Quantum Max Cut on a graph with 8 vertices and 15 edges

On 8 qubits, hᵢⱼ = (1 − SWAPᵢⱼ)/2 projects on a singlet. Bound the top eigenvalue λ of Σ hᵢⱼ over the 15 edges 1–2, 1–8, 2–3, 2–4, 2–7, 3–4, 3–7, 4–5, 4–6, 5–6, 5–7, 5–8, 6–7, 6–8, 7–8.

Bounds are rounded outwards (lower ones down, upper ones up). Percentages come from the printed bounds, and the share of λ that the matching achieves is rounded down.

Any state's score bounds λ from below. A maximum cut, {1,4,7,8} | {2,3,5,6}, misses 1–8, 2–3, 5–6, 7–8, and scores 11/2 as a product state. Singlets on the matching 1–8, 2–3, 4–6, 5–7 leave 1/4 on the other edges, and score 4 + 11/4 = 6.75.

From above, a star of d edges has Σh ≤ (d+1)/2, so the positive parts of 2⟨h⟩ − 1 form a fractional matching. Its dual, yᵢ + yⱼ ≥ 1 with y = 1/2 on every vertex, gives λ ≤ (15 + 4)/2 = 9.5.

Squares of Hermitian operators are nonnegative, and expand by h² = h and {hᵢⱼ, hᵢₖ} = (hᵢⱼ + hᵢₖ − hⱼₖ)/2. Images are under (5 6).
  (3 − 2(h₁₂ + h₁₈))² = 9 − 6(h₁₂ + h₁₈) − 2h₂₈, weight 106
  (5 − 3h₁₂ − 2(h₂₃ + h₂₄ + h₂₇))² = 25 − 12h₁₂ − 9(h₂₃ + h₂₄ + h₂₇) − 3(h₁₃ + h₁₄ + h₁₇) − 2(h₃₄ + h₃₇ + h₄₇), weight 24
  (8 − 3(h₂₄ + h₄₅ + h₄₆) − 4h₃₄)² = 64 − 24(h₂₄ + h₄₅ + h₄₆) − 30h₃₄ − 6(h₂₃ + h₃₅ + h₃₆) − 4.5(h₂₅ + h₂₆ + h₅₆), weight 28
  (8 − 3h₄₅ − 5(h₅₆ + h₅₈) − 4h₅₇)² = 64 − 18h₄₅ − 25(h₅₆ + h₅₈) − 22h₅₇ − 7.5(h₄₆ + h₄₈) − 6h₄₇ − 10(h₆₇ + h₇₈) − 12.5h₆₈, weight 11, 2 images
  (7 − 2(h₂₇ + h₇₈) − 3(h₃₇ + h₅₇ + h₆₇))² = 49 − 13(h₂₇ + h₇₈) − 18(h₃₇ + h₅₇ + h₆₇) − 3(h₂₃ + h₂₅ + h₂₆ + h₃₈ + h₅₈ + h₆₈) − 2h₂₈ − 4.5(h₃₅ + h₃₆ + h₅₆), weight 26
  (9 − 3h₁₈ − 5(h₅₈ + h₆₈) − 4h₇₈)² = 81 − 24h₁₈ − 35(h₅₈ + h₆₈) − 30h₇₈ − 7.5(h₁₅ + h₁₆) − 6h₁₇ − 12.5h₅₆ − 10(h₅₇ + h₆₇), weight 13
  (3 − 2(h₂₃ + h₂₄ + h₃₄))² = 9 − 6(h₂₃ + h₂₄ + h₃₄), weight 10
  (3 − 2(h₂₃ + h₂₇ + h₃₇))² = 9 − 6(h₂₃ + h₂₇ + h₃₇), weight 71
The weighted sum is ≥ 0, with constant 106×9 + 24×25 + 28×64 + 2×11×64 + 26×49 + 13×81 + 10×9 + 71×9 = 7810. Dropping non-edges, each coefficient of −h should reach 948:
  1–2: 106×6 + 24×12 = 924, short by 24
  1–8: 106×6 + 13×24 = 948
  2–3: 24×9 + 28×6 + 26×3 + 10×6 + 71×6 = 948
  2–4: 24×9 + 28×24 + 10×6 = 948
  2–7: 24×9 + 26×13 + 71×6 = 980
  3–4: 24×2 + 28×30 + 10×6 = 948
  3–7: 24×2 + 26×18 + 71×6 = 942, short by 6
  4–5, 4–6: 28×24 + 11×18 + 11×7.5 = 952.5
  5–6: 28×4.5 + 2×11×25 + 26×4.5 + 13×12.5 = 955.5
  5–7, 6–7: 11×22 + 11×10 + 26×18 + 13×10 = 950
  5–8, 6–8: 11×25 + 11×12.5 + 26×3 + 13×35 = 945.5, short by 2.5 each
  7–8: 2×11×10 + 26×13 + 13×30 = 948
Since h ≤ 1, λ ≤ (7810 + 35)/948 < 8.2754.

Diagonalization certifies 7.57035 ≤ λ ≤ 7.57036. Measured from the lower end, the stars are 25% off and these squares 9.3%. At level k of a hierarchy, a semidefinite program finds the best sum of squares of degree-k polynomials in Paulis or swaps:
  Pauli level 1 (22 moments): λ ≤ 10.0126, 32% off
  swap level 1 (157 moments): λ ≤ 7.7277, 2.1% off
  Pauli level 2 (157 moments): λ ≤ 7.5938, 0.31% off
  swap level 1 plus products of two edges (379 moments, 0.4 s): λ ≤ 7.57036, <0.001% off

Uncertified ⟨h⟩ at swap level 1 (in brackets, the top eigenstate), for one edge of each symmetry class: 0.77 (0.93) on 1–2, 0.61 (0.43) on 1–8, 0.41 (0.35) on 2–3, 0.38 (0.24) on 2–4, 0.45 (0.27) on 2–7, 0.60 (0.69) on 3–4, 0.60 (0.72) on 3–7, 0.61 (0.64) on 4–5, 0.16 (0.00) on 5–6, 0.57 (0.62) on 5–7, 0.60 (0.68) on 5–8, 0.19 (0.06) on 7–8. The relaxation puts 7.614 on the 21 pairs within {1,2,4…8}, where a total spin ≥ 1/2 allows (7 − 1)(7 + 3)/8 = 7.5. That constraint alone gives 7.7054, closing 14% of the gap.

Total spin 4 scores 0. For each lower total spin S, the top eigenvalue, and its bound from swap level 1 with ⟨hS²⟩ = S(S+1)⟨h⟩ imposed:
  S = 3, irrep [7,1], dimension 8 − 1 = 7: 3.362; bound 3.363
  S = 2, irrep [6,2], dimension 28 − 8 = 20: 5.692; bound 5.740
  S = 1, irrep [5,3], dimension 56 − 28 = 28: 7.229; bound 7.279
  S = 0, irrep [4,4], dimension 70 − 56 = 14: 7.570; bound 7.653
Only S = 0 has a bound reaching λ.

By the printed squares alone, the matching achieves 6.75/8.2754 ≥ 81.5% of λ.